Frustrating spins 1 on a centred wheel with 8 spokes

All 9 sites have spin s = 1. H = Σ J Sᵢ·Sⱼ over 16 bonds:
J = 2 on 1–2, 3–4, 5–6, 7–8
J = 1 on 1–9, 4–9, 5–9, 8–9
J = x on 1–8, 2–3, 2–9, 3–9, 4–5, 6–7, 6–9, 7–9
As x rises from 0, bound the first point x* at which the ground state's total spin changes.

Bounds are rounded outwards (lower ones down, upper ones up), and the intercepts and slopes of the states' lines are rounded up. Percentages come from the printed bounds.

Write H = A + xB. For x ≤ 0, Lieb–Mattis applies to the sublattices {1,4,5,8} and {2,3,6,7,9}, of spins 4×1 = 4 and 5×1 = 5, so S = 1. Let E be the lowest energy with S = 1, and F that of the other 9 sectors. Certified diagonalization (0.4 s) gives, at x = 0:
S | multiplets | energy ≥ | slope ⟨B⟩ ≤
0 | 232 | −16.812 | 1.495
1 | 603 | −18.238 | 4.606
2 | 750 | −16.255 | 5.812
3 | 672 | −13.947 | 6.043
4 | 468 | −11.167 | 5.948
The 5 sectors left out have energy ≥ −7.692.

Split B into solvable pieces, with S(…) summing spins:
  0.5 S(2,3,9)² ≥ 0; likewise S(6,7,9)²
  S₁·S₈ ≥ −1×(1 + 1) = −2; likewise S₄·S₅
Subtract the squares' s(s+1) terms, 3×2 = 6. So B ≥ −2×2 − 6 = −10. By Weyl, F ≥ −16.812 − 10x while E's state at x = 0 gives E ≤ −18.237 + 4.606x, so x* ≥ 1.425/14.606 ≥ 0.0975.

E and F are concave, so they lie above their chords and below their states' lines ⟨A⟩ + x⟨B⟩. The spin holds while one of E's lines is under F's chords, and has changed once one of F's lines is under E's chords. A coarse scan first finds the spin changed at x = 0.5, so start there.
x = 0.5: E ≥ −16.818 with line −17.134 + 0.636x, and F ≥ −16.93 (S = 0) with line −15.851 − 2.154x.
  −17.134 + 0.636x minus F's chord is −0.322 at 0 and 0.114 at 0.5, so x* ≥ 0.5×0.322/0.436 ≥ 0.36.
  −15.851 − 2.154x minus E's chord is 2.387 at 0 and −0.11 at 0.5, so x* ≤ 0.5×2.387/2.497 ≤ 0.48.
x = 0.4: E ≥ −16.932 with line −17.584 + 1.633x, and F ≥ −16.752 (S = 0) with line −16.199 − 1.379x.
  [0, 0.4] is safe: at worst, at 0.4, −16.930 < −16.752.
  −17.134 + 0.636x minus F's chord is −0.1276 at 0.4 and 0.114 at 0.5, so x* ≥ 0.4 + 0.1×0.1276/0.2416 ≥ 0.452.
  −15.851 − 2.154x minus E's chord is 0.2194 at 0.4 and −0.11 at 0.5, so x* ≤ 0.4 + 0.1×0.2194/0.3294 ≤ 0.467.
x = 0.47: E ≥ −16.8408 with line −17.2835 + 0.9423x, and F ≥ −16.8678 (S = 0) with line −15.9617 − 1.9277x.
  −17.2835 + 0.9423x minus F's chord is −0.15458 at 0.4 and 0.027181 at 0.47, so x* ≥ 0.4 + 0.07×0.15458/0.181761 ≥ 0.4595.
  −15.9617 − 1.9277x minus E's chord is 0.19922 at 0.4 and −0.026919 at 0.47, so x* ≤ 0.4 + 0.07×0.19922/0.226139 ≤ 0.4617.
x = 0.46: E ≥ −16.8507 with line −17.3304 + 1.0432x, and F ≥ −16.8489 (S = 0) with line −15.9974 − 1.8509x.
  [0.4, 0.46] is safe: at worst, at 0.46, −16.850 < −16.849.
  −17.3304 + 1.0432x minus F's chord is −0.001628 at 0.46 and 0.027704 at 0.47, so x* ≥ 0.46 + 0.01×0.001628/0.029332 ≥ 0.4605.
  −15.9974 − 1.8509x minus E's chord is 0.001886 at 0.46 and −0.026523 at 0.47, so x* ≤ 0.46 + 0.01×0.001886/0.028409 ≤ 0.4607.

So 0.4605 ≤ x* ≤ 0.4607. The width is 0.043% of the lower end, and Weyl's bound reached 21% of that end. To first order in x, S = 0 would cross at (−16.812 + 18.238)/(4.606 − 1.495) ≈ 0.458. Classical spins start to cant near 0.167. Further diagonalization finds a ground state with S = 0 at x = 0.462, 0.5, 1, 1.5, 2, 3, 5 and 10.